Ground-space overlaps and the gap of a 5-state chain with a matrix-product ground state

On an infinite chain with the states |0⟩, |1⟩, |2⟩, |3⟩, |4⟩, Ω has amplitudes ⋯A(s₁)A(s₂)⋯, where
A(0) = [[0,3,−1], [−2,0,0], [0,0,0]]
A(1) = [[0,1,3], [3,0,0], [0,0,0]]
A(2) = [[3,0,0], [0,1,−1], [0,−2,−2]]
A(3) = [[1,0,0], [0,−1,−3], [0,2,1]]
A(4) = [[0,3,−2], [1,0,0], [1,0,0]]
In H = Σhᵢ, each h projects 2 adjacent sites on the kernel of their density matrix in Ω. Bound the bulk gap Δ.

All bounds are rounded outwards (lower ones down, upper ones up). Percentages come from the printed bounds.

The entries of A(s₁)A(s₂) give the 2-site states that occur in Ω:
(1,1): −6|00⟩ + 9|01⟩ + 2|04⟩ − 2|10⟩ + 3|11⟩ + 4|14⟩ + 9|22⟩ + 3|23⟩ + 3|32⟩ + |33⟩ − 6|40⟩ + 9|41⟩ + |44⟩
(1,2): 5|02⟩ − 5|03⟩ − 5|12⟩ + 5|13⟩ + 9|20⟩ + 3|21⟩ + 9|24⟩ + 3|30⟩ + |31⟩ + 3|34⟩ + 7|42⟩ − 7|43⟩
(1,3): −|02⟩ − 10|03⟩ − 7|12⟩ − 3|20⟩ + 9|21⟩ − 6|24⟩ − |30⟩ + 3|31⟩ − 2|34⟩ + |42⟩ − 11|43⟩
(2,1): −6|02⟩ − 2|03⟩ + 9|12⟩ + 3|13⟩ − 2|20⟩ + 3|21⟩ + 2|30⟩ − 3|31⟩ − 4|34⟩ + 3|42⟩ + |43⟩
(2,2): −6|00⟩ − 2|01⟩ − 6|04⟩ + 9|10⟩ + 3|11⟩ + 9|14⟩ + 3|22⟩ − 3|23⟩ + 5|32⟩ − 5|33⟩ + 3|40⟩ + |41⟩ + 3|44⟩
(2,3): 2|00⟩ − 6|01⟩ + 4|04⟩ − 3|10⟩ + 9|11⟩ − 6|14⟩ + |22⟩ − 4|23⟩ + 7|32⟩ − |40⟩ + 3|41⟩ − 2|44⟩
(3,1): 4|20⟩ − 6|21⟩ − 4|24⟩ − 4|30⟩ + 6|31⟩ + 3|34⟩ + 3|42⟩ + |43⟩
(3,2): 2|22⟩ − 2|23⟩ + 3|40⟩ + |41⟩ + 3|44⟩
(3,3): 6|22⟩ + 4|23⟩ − 4|32⟩ − 5|33⟩ − |40⟩ + 3|41⟩ − 2|44⟩
They span 9 of 25 dimensions. Products of length 2 span all 3×3 matrices and 3 sites have exactly 9 zero-energy states. So on any longer stretch those differ only by their end indices, and Ω is the infinite chain's only one.

Lower bounds. Let εₘ be the least nonzero level of m consecutive terms with open ends. Terms more than 1 apart commute, so their products are ≥ 0, and ‖h‖ ≤ 1. Squaring the block and adding its translates, as Knabe did, then gives Δ ≥ (mεₘ − 1)/(m − 1), which no length below makes positive. A semidefinite program also looks for a γ for which H² − γH splits into positive m-term pieces and positive distant products, so Δ ≥ γ.
m | largest matrix | εₘ ≥ | unknowns in the program | γ | seconds
2 | 63 | 0.0583 | 72 | fails (≈ −0.57) | 0.07
3 | 313 | 0.0684 | – | not run | 0.09

The transfer map E(X) = ΣA(s)XA(s)ᵀ is [[10,19,−6,−6,14], [14,2,2,2,10], [1,−4,−3,−4,−1], [1,−4,−4,−3,−1], [1,8,6,6,5]] on X₁₁,X₂₂,X₂₃,X₃₂,X₃₃ and [[2,−6,0,9], [−4,−5,3,−2], [0,9,2,−6], [3,−2,−4,−5]] on X₁₂,X₁₃,X₂₁,X₃₁. From (x − 1)(x² + 5x − 11)(x² + x − 111)(x⁴ − 10x³ − 359x² − 2544x + 2796) = 0 its top eigenvalue is λ = 26.80, with left eigenvector L = [[1,0,0], [0,1.105,0.09046], [0,0.09046,1.141]] and right R = [[1,0,0], [0,0.6592,−0.05604], [0,−0.05604,0.2570]]. The next in modulus is −11.05, so the correlation length is 1.13.

Inner products of n-site ground states are entries of Eⁿ, here block by block:
E²: [[368,388,104,104,412], [182,334,−34,−34,262], [−54,31,5,4,−24], [−54,31,4,5,−24], [139,27,−2,−2,107]]; [[55,0,−54,−15], [6,80,−1,−34], [−54,−15,55,0], [−1,−34,6,80]]
E³: [[9732,10232,312,312,10884], [6690,6494,1386,1386,7266], [−121,−1192,211,210,−575], [−121,−1192,210,211,−575], [1871,3567,−124,−124,2755]]; [[65,−786,−48,894], [−410,−377,374,70], [−48,894,65,−786], [374,70,−410,−377]]
They fix δ = ‖G_XY G_YZ − G_XYZ‖, where G projects on the zero-energy states of adjacent stretches X, Y, Z. Following Fannes, Nachtergaele and Werner, cover the chain by blocks XY of m terms, s = |X| = |Z| sites apart. Each is at least εₘ(1 − G), and those projectors add up to an operator with gap at least 1 − 2δ. Averaging over the s placements gives Δ ≥ (s/m)εₘ(1 − 2δ):
2+1+2 sites: δ ≤ 0.764, no bound
2+2+2 sites: δ ≤ 0.394, Δ ≥ (2/3)·0.0684·0.212 ≥ 0.00966
Nachtergaele's martingale method instead sorts an excitation by the leftmost site Z at which it leaves the ground space. If YZ has n sites and m terms, X is infinite and δ√n < 1, then Δ ≥ εₘ(1 − δ√n)²/m:
∞+2+1 sites: δ ≤ 0.375, δ√3 ≤ 0.65, Δ ≥ 0.0583·0.35²/2 ≥ 0.00357
∞+3+1 sites: δ ≤ 0.155, δ√4 ≤ 0.31, Δ ≥ 0.0684·0.69²/3 ≥ 0.0108

One site has density matrix [[0.20308,−0.10895,0,0,0.08459], [−0.10895,0.23343,0,0,0.06735], [0,0,0.25343,0.00658,0], [0,0,0.00658,0.12342,0], [0.08459,0.06735,0,0,0.18664]]. A single mode Σₓe^(ikx)(Oₓ − ⟨O⟩)Ω is orthogonal to Ω, so Δ is at most its energy f/S, where f and S are the Fourier sums over all x of ⟨O₀†HOₓ⟩ and of the connected Cₓ = ⟨O₀†Oₓ⟩. Cₓ and S come from unrounded values. The 9 best distinct bounds from the |s⟩⟨t|, with k the best multiple of π/2 or π/3 for each O:
O | ⟨O⟩ | C₀, C₁, C₂ | f | k | S | Δ ≤
|0⟩⟨2| | 0 | 0.253, 0.0297, 0.0110 | 0.322 + 0.00451 cos k | 0 | 0.352 | 0.928
|1⟩⟨0| | −0.109 | 0.191, −0.0278, 0.0150 | 0.22284 − 0.012188 cos k | π | 0.29121 | 0.808
|1⟩⟨1| | 0.233 | 0.179, −0.0301, 0.00983 | 0.224 + 0.00687 cos k | π | 0.262 | 0.829
|1⟩⟨2| | 0 | 0.253, 0.00178, 0.0133 | 0.2704 + 0.01552 cos k | π | 0.2867 | 0.890
|2⟩⟨0| | 0 | 0.203, 0.0297, 0.0110 | 0.1827 − 0.007078 cos k | 0 | 0.3014 | 0.583
|2⟩⟨1| | 0 | 0.233, 0.00178, 0.0133 | 0.2323 − 0.003605 cos k | 0 | 0.2627 | 0.871
|2⟩⟨3| | 0.00658 | 0.123, −0.00850, −0.00296 | 0.1335 + 0.003757 cos k | 2π/3 | 0.1416 | 0.930
|2⟩⟨4| | 0 | 0.187, 0.0187, 0.0130 | 0.15696 + 0.026536 cos k | 0 | 0.25420 | 0.722
|4⟩⟨2| | 0 | 0.253, 0.0187, 0.0130 | 0.2662 − 0.004752 cos k | 0 | 0.3210 | 0.815
Optimizing a plane wave of one tensor that replaces the A's on 1, 2, 3 sites (36, 180, 900 parameters, 5 s) gives Δ ≤ 0.122, 0.0943, 0.0910 at k = 11π/12, 23π/24, 23π/24.

So 0.0108 ≤ Δ ≤ 0.0910, a width of 88% of the upper bound. Overlapping blocks reach 11% of the upper bound, and the martingale method 12%.